The order of the levels of the sech well

In the continuum in three dimensions, H = −∇² + V(r) (ħ = 1, mass ½), with V(r) = −30 sech(r). A level's label starts with its number of radial nodes plus one. In what order do the lowest levels come, and how short a proof does each step have?

Bounds are rounded outwards (lower ones down, upper ones up), and each staircase's heights away from the curve that it bounds, sometimes with an extra margin. Gaps between levels come from the printed numbers.

At a fixed energy ε, the reduced radial function obeys w″ = Qw, with Q = ℓ(ℓ + 1)/r² + (V − ε). By Sturm's theorem its zeros count the sector's levels below ε, and raising Q can only remove zeros. So a staircase above Q can prove that one level is below ε, and a staircase below Q that the next is above. The table lists consecutive levels from a validated integration, with the running number of states, not counting spin. It then gives the gap to the next level, between the middles of their intervals and relative to the lower one's binding energy, a separating ε, and the fewest steps found for the two staircases, with at most 60 each and round radii.

level | E between | states | gap | ε | steps
1s | −19.85 and −19.84 | 1 | 29% | −17 | 4 + 2
1p | −14.05 and −14.04 | 4 | 29% | −12 | 8 + 6
2s | −9.963 and −9.962 | 5 | 9.1% | −9.5 | 28 + 20
1d | −9.056 and −9.055 | 10 | 31% | −8 | 12 + 7
2p | −6.210 and −6.209 | 13 | 21% | −5.5 | 25 + 9
1f | −4.883 and −4.882 | 20 | 22% | −4.4 | 18 + 21
3s | −3.831 and −3.830 | 21 | 18% | −3.5 | 40 + 36
2d | −3.153 and −3.152 | 26 | 44% | −2.5 | 20 + 17
3p | −1.756 and −1.755 | 29 | – | – | –

Three of these pairs of staircases are written out below. On a step of height ±k², let a be k times its length. Then y = w′/w becomes k(y + k tanh a)/(k + y tanh a) for +k², and k(y − k tan a)/(k + y tan a) for −k². w starts at zero, and the last step adds a zero if it's entered with y < −k. A wall is an infinitely high step, which starts w at zero or ends the count. Each row gives the radius where a step ends, its height (proved in interval arithmetic), a, the new y and the zeros so far. The proof itself uses unrounded a and y.

For 1p < −12, Q = 2/r² + 12 − 30 sech(r), and a staircase above Q must give at least one zero:
r | height | a | y | zeros
0.185 | wall | – | ∞ | 0
0.34 | 40.95 | 0.9919 | 8.440 | 0
0.49 | 0.96 | 0.1470 | 3.803 | 0
0.91 | −6.36 | 1.059 | −0.1869 | 0
1.1 | −4.32 | 0.3949 | −1.094 | 0
1.35 | −1.47 | 0.3031 | −2.053 | 0
1.75 | 2.54 | 0.6375 | −4.206 | 0
∞ | 12.02 | – | k ≈ 3.467 | 1

For 2s > −12, Q = 12 − 30 sech(r), and a staircase below Q must give at most one zero:
r | height | a | y | zeros
0.9 | −18.1 | 3.829 | 5.182 | 1
1.15 | −9 | 0.7500 | 0.9150 | 1
1.35 | −5.3 | 0.4604 | −0.1895 | 1
1.55 | −2.6 | 0.3225 | −0.7580 | 1
1.9 | −0.2 | 0.1565 | −1.131 | 1
∞ | 3.2 | – | k ≈ 1.789 | 1

For 1d < −8, Q = 6/r² + 8 − 30 sech(r), and a staircase above Q must give at least one zero:
r | height | a | y | zeros
0.265 | wall | – | ∞ | 0
0.42 | 64.47 | 1.245 | 9.483 | 0
0.54 | 14.48 | 0.4566 | 5.380 | 0
0.65 | 2.48 | 0.1732 | 3.563 | 0
0.77 | −2.41 | 0.1863 | 2.283 | 0
1.15 | −4.72 | 0.8256 | −0.03361 | 0
1.3 | −3.67 | 0.2874 | −0.6029 | 0
1.45 | −2.48 | 0.2362 | −1.082 | 0
1.65 | −0.9 | 0.1897 | −1.618 | 0
1.95 | 1.22 | 0.3314 | −2.380 | 0
2.75 | 4.98 | 1.785 | 33.61 | 1
∞ | 8.08 | – | k ≈ 2.843 | 1

For 2p > −8, Q = 2/r² + 8 − 30 sech(r), and a staircase below Q must give at most one zero:
r | height | a | y | zeros
0.3 | 1.5 | 0.3674 | 3.482 | 0
1.2 | −11.9 | 3.105 | 3.749 | 1
1.45 | −7.2 | 0.6708 | 0.7681 | 1
1.65 | −4.4 | 0.4195 | −0.1439 | 1
1.9 | −2.4 | 0.3873 | −0.8064 | 1
2.25 | −0.3 | 0.1917 | −1.278 | 1
∞ | 2.1 | – | k ≈ 1.449 | 1

For 2p < −5.5, Q = 2/r² + 5.5 − 30 sech(r), and a staircase above Q must give at least two zeros:
r | height | a | y | zeros
0.079 | wall | – | ∞ | 0
0.145 | 296.1 | 1.136 | 21.17 | 0
0.205 | 71 | 0.5056 | 11.56 | 0
0.26 | 23.8 | 0.2683 | 7.919 | 0
0.31 | 6.1 | 0.1235 | 5.899 | 0
0.36 | −2.3 | 0.07583 | 4.464 | 0
0.41 | −7.2 | 0.1342 | 3.350 | 0
0.47 | −10.2 | 0.1916 | 2.269 | 0
0.54 | −12.4 | 0.2465 | 1.190 | 0
0.81 | −13.7 | 0.9994 | −3.045 | 0
0.95 | −12.4 | 0.4930 | −9.219 | 0
1.3 | −8.5 | 1.020 | 3.364 | 1
1.4 | −7.4 | 0.2720 | 1.937 | 1
1.5 | −6.3 | 0.2510 | 1.080 | 1
1.6 | −5.3 | 0.2302 | 0.4866 | 1
1.7 | −4.4 | 0.2098 | 0.03819 | 1
1.75 | −3.9 | 0.09874 | −0.1571 | 1
1.85 | −3.1 | 0.1761 | −0.4780 | 1
1.95 | −2.3 | 0.1517 | −0.7457 | 1
2.05 | −1.6 | 0.1265 | −0.9800 | 1
2.2 | −0.6 | 0.1162 | −1.256 | 1
2.35 | 0.2 | 0.06708 | −1.510 | 1
2.6 | 1.4 | 0.2958 | −1.848 | 1
3 | 2.8 | 0.6693 | −2.452 | 1
∞ | 5.6 | – | k ≈ 2.366 | 2

For 1f > −5.5, Q = 12/r² + 5.5 − 30 sech(r), and a staircase below Q must give no zeros:
r | height | a | y | zeros
0.56 | 17.92 | 2.371 | 4.308 | 0
0.74 | 4.09 | 0.3640 | 2.876 | 0
0.9 | −0.62 | 0.1260 | 1.898 | 0
1.5 | −2.74 | 0.9932 | −0.2324 | 0
1.65 | −1.92 | 0.2078 | −0.5439 | 0
1.85 | −1.21 | 0.2200 | −0.8880 | 0
2.05 | −0.21 | 0.09165 | −1.132 | 0
2.35 | 0.75 | 0.2598 | −1.365 | 0
∞ | 2 | – | k ≈ 1.414 | 0